Bound states of a network with ten attractive vertices and four leads

The wires are AB, AD, BC, BE, DG, FI, IK, JL of length 1; DF, FH, FK, GH, GJ of length 2. Half-infinite leads start at B, C (two of them) and H. A continuous ψ has the energy ∫ψ′² + Σαψ(vertex)², with α = −2 at A, B, C, E, F, G, I, J, K and L; α = 0 at D and H. Count the levels λ = −κ² below the continuum, and bound them.

Bounds on λ and κ are rounded outwards (lower ones down, upper ones up), and for the supersolution κ coth κℓ is rounded down and κ/sinh κℓ up. Percentages and factors come from the printed bounds, and are rounded up.

For given vertex values, named after the vertices, the least energy is approached with ψ linear on the wires and nearly constant on the leads:

B² − C² + 5D²/2 − E² + F²/2 + H² − J²/2 − K²/2 − L² − 2AB − 2AD − 2BC − 2BE − DF − 2DG − FH − 2FI − FK − GH − GJ − 2IK − 2JL
= −(C + B)² − (E + B)² + 3(B − A/3)² − (1/3)(A + 3D)² − (L + J)² + (1/2)(J − G)² + (11/2)(D − F/11 − 2G/11)² − (15/22)(G + 2F/15 + 11H/15)² + (41/30)(H − 13F/41)² + (27/82)(F − 82I/27 − 41K/27)² − (82/27)(I + 34K/41)² + (34/41)K².

With six negative squares, there are exactly six negative levels.

Cutting every wire at its midpoint lowers all levels, and forcing ψ = 0 at a vertex's neighbours raises the lowest. Either way, each attractive vertex is left at the centre of a star, whose κ solves one equation.

vertex | cut star | pinned star
A, I | κ[2 tanh(κ/2)] = 2, κ ≤ 1.544 | unbound: Σ1/ℓ = 2 ≥ 2
B | κ[1 + 3 tanh(κ/2)] = 2, κ ≤ 0.889 | unbound: Σ1/ℓ = 3 ≥ 2
C | κ[2 + tanh(κ/2)] = 2, κ ≤ 0.836 | κ[2 + coth(κ)] = 2, κ ≥ 0.464
E, L | κ[tanh(κ/2)] = 2, κ ≤ 2.4 | κ[coth(κ)] = 2, κ ≥ 1.91
F | κ[tanh(κ/2) + 3 tanh(κ)] = 2, κ ≤ 0.826 | unbound: Σ1/ℓ = 5/2 ≥ 2
G | κ[tanh(κ/2) + 2 tanh(κ)] = 2, κ ≤ 1.005 | unbound: Σ1/ℓ = 2 ≥ 2
J, K | κ[tanh(κ/2) + tanh(κ)] = 2, κ ≤ 1.362 | κ[coth(κ) + coth(2κ)] = 2, κ ≥ 0.742

So −5.76 ≤ λ₁ ≤ −3.64.

For given vertex values, the least energy plus κ²∫ψ² is a quadratic form. Its matrix Q has the diagonal α + κ×(leads) + Σκ coth κℓ and the off-diagonals −κ/sinh κℓ. At κ = 2.07, (κ coth κℓ, κ/sinh κℓ) is (2.136, 0.531) for ℓ = 1; (2.071, 0.066) for ℓ = 2. Rounded down and applied to (1, 1, 1, 1, 4, 1, 1, 1, 1, 5, 1, 20), Q gives

A: 2.272×1 − 0.531×(1 + 1) = 1.21
B: 6.478×1 − 0.531×(1 + 1 + 4) = 3.292
C: 4.276×1 − 0.531×1 = 3.745
D: 6.343×1 − 0.531×(1 + 1) − 0.066×1 = 5.215
E: 0.136×4 − 0.531×1 = 0.013
F: 6.349×1 − 0.066×(1 + 1 + 1) − 0.531×1 = 5.62
G: 4.278×1 − 0.531×1 − 0.066×(1 + 5) = 3.351
H: 6.212×1 − 0.066×(1 + 1) = 6.08
I: 2.272×1 − 0.531×(1 + 1) = 1.21
J: 2.207×5 − 0.066×1 − 0.531×20 = 0.349
K: 2.207×1 − 0.066×1 − 0.531×1 = 1.61
L: 0.136×20 − 0.531×5 = 0.065

Such a positive vector with no negative row (a supersolution) makes Q positive semidefinite, so λ₁ ≥ −4.2849. In general Q has one negative pivot for each level below −κ². Take the pivots from A to L.

At κ = 2.062 they are 2.26, 6.33, 4.21, 6.19, 0.084, 6.32, 4.21, 6.19, 2.21, 2.19, 2.06, 0.00011, and at 2.061 the negative one is L's −0.0010, so −4.2519 ≤ λ₁ ≤ −4.2477.
At κ = 1.976 they are 2.11, 5.99, 3.95, 5.93, 0.00061, 5.98, 3.95, 5.93, 2.05, 2.03, 1.87, −0.100, and at 1.975 the negative ones are E's −0.00037 and L's −0.10, so −3.9046 ≤ λ₂ ≤ −3.9006.
At κ = 1.291 they are 1.00, 3.21, 1.90, 3.61, −0.706, 3.41, 1.95, 3.87, 0.831, 0.788, 0.0021, −1.25, and at 1.29 the negative ones are E's −0.71, K's −0.0021 and L's −1.2, so −1.6667 ≤ λ₃ ≤ −1.6641.
At κ = 0.914 they are 0.528, 1.26, 0.488, −1.65, 0.944, 2.03, 0.104, 1.58, −0.338, 0.898, −3.97, 0.162, and at 0.913 the negative ones are D's −1.7, I's −1.1, K's −4.1 and L's −0.25, so −0.8354 ≤ λ₄ ≤ −0.8335.
At κ = 0.603 they are 0.237, −1.79, 0.820, 2.31, −0.948, 1.23, 0.274, 1.23, −0.671, −0.867, 2.64, 0.0055, and at 0.602 the negative ones are B's −1.8, E's −0.95, I's −0.68, J's −0.88 and L's −0.016, so −0.3637 ≤ λ₅ ≤ −0.3624.
At κ = 0.439 they are 0.127, −5.77, 0.104, −9.98, −0.979, 0.951, 0.405, 1.04, −1.02, −0.981, 1.64, 0.010, and at 0.438 the negative ones are B's −5.8, D's −10, E's −0.98, I's −1.0, J's −0.99 and L's −0.0036, so −0.19273 ≤ λ₆ ≤ −0.19184.

Against those upper bounds, κ² of the deepest cut stars overstates the binding energies by at most 36%, 48%, 44%, a factor of 2.9, a factor of 5.2 and a factor of 9.7, and the supersolution, with κ set just above the numerical ground state's, overstates the first by at most 0.88%.

With R the inverse of the zero-energy form's matrix, changing one α by −1/Rᵥᵥ makes that form singular, and a level passes through zero.

vertex | α | Rᵥᵥ | the count becomes
A | −2 | −57/34 | 5 for α ≥ −80/57 ≈ −1.40
B | −2 | 5/34 | 7 for α < −44/5
C | −2 | −29/34 | 5 for α ≥ −24/29 ≈ −0.828
D | 0 | 5/34 | 7 for α < −34/5
E | −2 | −29/34 | 5 for α ≥ −24/29 ≈ −0.828
F | −2 | 41/34 | 7 for α < −116/41 ≈ −2.83
G | −2 | −31/34 | 5 for α ≥ −28/31 ≈ −0.903
H | 0 | 29/34 | 7 for α < −34/29 ≈ −1.17
I | −2 | 1/2 | 7 for α < −4
J | −2 | 37/34 | 7 for α < −108/37 ≈ −2.92
K | −2 | 41/34 | 7 for α < −116/41 ≈ −2.83
L | −2 | 3/34 | 7 for α < −40/3